Handy–Bessis bounds for a planar rotor in the potential 8 cos φ + 10 cos 2φ − 8 cos 3φ

A planar rotor has H = n² + V in units of its rotational constant, with V = 8 cos φ + 10 cos 2φ − 8 cos 3φ and n = −i d/dφ on functions of period 2π. V has local minima of −17.6 at φ ≈ ±1.99; a local minimum of 10.0 at φ = 0; a local maximum of 10.0 at φ = π; local maxima of 12.0 at φ ≈ ±0.606. Bound the lowest level, E₀.

Bounds, including derived ones, are rounded outwards (lower ones down, upper ones up). Widths come from the printed numbers, and keep two significant digits.

The lowest state has no node, so cₜ = ∫ψ cos tφ dφ are the moments of a positive measure. For a test function h, (H − E)h = R with
  R = −h″ + (8 cos φ + 10 cos 2φ − 8 cos 3φ − E)h.
At E = E₀, ∫Rψ dφ = 0. Taking h = cos tφ gives
  −4cₜ₊₃ + 5cₜ₊₂ + 4cₜ₊₁ + [t² − E]cₜ + 4cₜ₋₁ + 5cₜ₋₂ − 4cₜ₋₃ = 0
With c₀ = 1, in terms of E, c₁ and c₂,
  c₃ = −0.125E + c₁ + 1.25c₂
  c₄ = (32 − 5E + 88c₁ − 8Ec₁ + 50c₂)/32
  c₅ = (320 − 41E + 568c₁ − 40Ec₁ + 538c₂ − 32Ec₂)/128
  c₆ = (1600 − 429E + 16E² + 6040c₁ − 456Ec₁ + 5442c₂ − 320Ec₂)/512
  c₇ = (21312 − 4849E + 160E² + 61816c₁ − 6376Ec₁ + 128E²c₁ + 53738c₂ − 2912Ec₂)/2048

Their Toeplitz matrix must be positive. Where that fails, some h has R > 0, which the integral above forbids at E₀. At E = −12.4,
  h = 6.1 + 3 cos φ + 3 cos 3φ − cos 5φ
  h″ = −3 cos φ − 27 cos 3φ + 25 cos 5φ
  R = 75.64 + 119 cos φ + 77 cos 2φ + 25.4 cos 3φ − 4 cos 4φ − 22.4 cos 5φ − 16 cos 6φ − 5 cos 7φ + 4 cos 8φ
R is positive, with minimum 0.69 at φ ≈ ±2.07. As h > 0 too, the local energy E + R/h exceeds E, and E₀ > −12.4 (Barta).
At E = −9.5,
  h = 1.7 + 6.5 cos φ + 5.4 cos 2φ + cos 3φ + 1.4 cos 4φ + cos 5φ
  h″ = −6.5 cos φ − 21.6 cos 2φ − 9 cos 3φ − 22.4 cos 4φ − 25 cos 5φ
  R = 65.15 + 113.75 cos φ + 96.9 cos 2φ + 69.6 cos 3φ + 44.7 cos 4φ + 23.5 cos 5φ + 7 cos 6φ − 0.6 cos 7φ − 4 cos 8φ
R is positive, with minimum 0.30 at φ ≈ ±1.69. Here h changes sign at φ ≈ ±1.25. Kept only where h < 0, so that hR < 0, the test function is a trial state of energy below E, so E₀ < −9.5.
The table has the best bounds found as more moments are used, each with an exactly checked h. Diagonalization guides the search for E. The interval's width is relative to the first excitation energy, E₁ − E₀ ≈ 0.0244.

moments up to | largest parity block | E₀ | width | seconds
harmonic 4 | 3 | [−17.288, 10.520] | 1100 | 0.03
harmonic 6 | 4 | [−13.955, −3.806] | 420 | 0.03
harmonic 8 | 5 | [−11.993, −9.987] | 82 | 0.04
harmonic 10 | 6 | [−11.392, −10.567] | 34 | 0.05
harmonic 12 | 7 | [−11.102, −10.986] | 4.8 | 0.05
harmonic 14 | 8 | [−11.0451, −11.0397] | 0.22 | 0.07
harmonic 16 | 9 | [−11.0431, −11.0417] | 0.057 | 0.08
harmonic 20 | 11 | [−11.0424018, −11.0423981] | 1.5×10⁻⁴ | 0.1
harmonic 24 | 13 | [−11.042399954, −11.042399923] | 1.3×10⁻⁶ | 0.2

Let E* be the lowest level for V = 4 cos φ + 10 cos 2φ − 8 cos 3φ. With test functions h,
  R = −h″ + (4 cos φ + 10 cos 2φ − 8 cos 3φ − E)h
  −4cₜ₊₃ + 5cₜ₊₂ + 2cₜ₊₁ + [t² − E]cₜ + 2cₜ₋₁ + 5cₜ₋₂ − 4cₜ₋₃ = 0
  c₃ = −0.125E + 0.5c₁ + 1.25c₂
  c₄ = (16 − 5E + 68c₁ − 8Ec₁ + 34c₂)/32
  c₅ = (240 − 33E + 308c₁ − 40Ec₁ + 378c₂ − 32Ec₂)/128
At E = −11,
  h = 7 + 4 cos φ + 3 cos 3φ − cos 5φ
  h″ = −4 cos φ − 27 cos 3φ + 25 cos 5φ
  R = 73 + 111 cos φ + 72 cos 2φ + 19 cos 3φ − 12 cos 4φ − 21 cos 5φ − 14 cos 6φ − 5 cos 7φ + 4 cos 8φ
R is positive, with minimum 0.75 at φ ≈ ±1.96. Also h > 0, so E* > −11.
At E = −8,
  h = 1 + 5.5 cos φ + 5 cos 2φ + 0.4 cos 3φ + cos 4φ + cos 5φ
  h″ = −5.5 cos φ − 20 cos 2φ − 3.6 cos 3φ − 16 cos 4φ − 25 cos 5φ
  R = 42.4 + 69 cos φ + 60.8 cos 2φ + 43.3 cos 3φ + 29.8 cos 4φ + 17 cos 5φ + 5.4 cos 6φ + cos 7φ − 4 cos 8φ
R is positive, with minimum 1.4 at φ ≈ ±1.65. Here h changes sign at φ ≈ ±1.20 and ±2.90, so E* < −8.
Moments up to harmonic 24 put E* in [−9.589410011, −9.589409981], and E* − E₀ in [1.452989912, 1.452989973].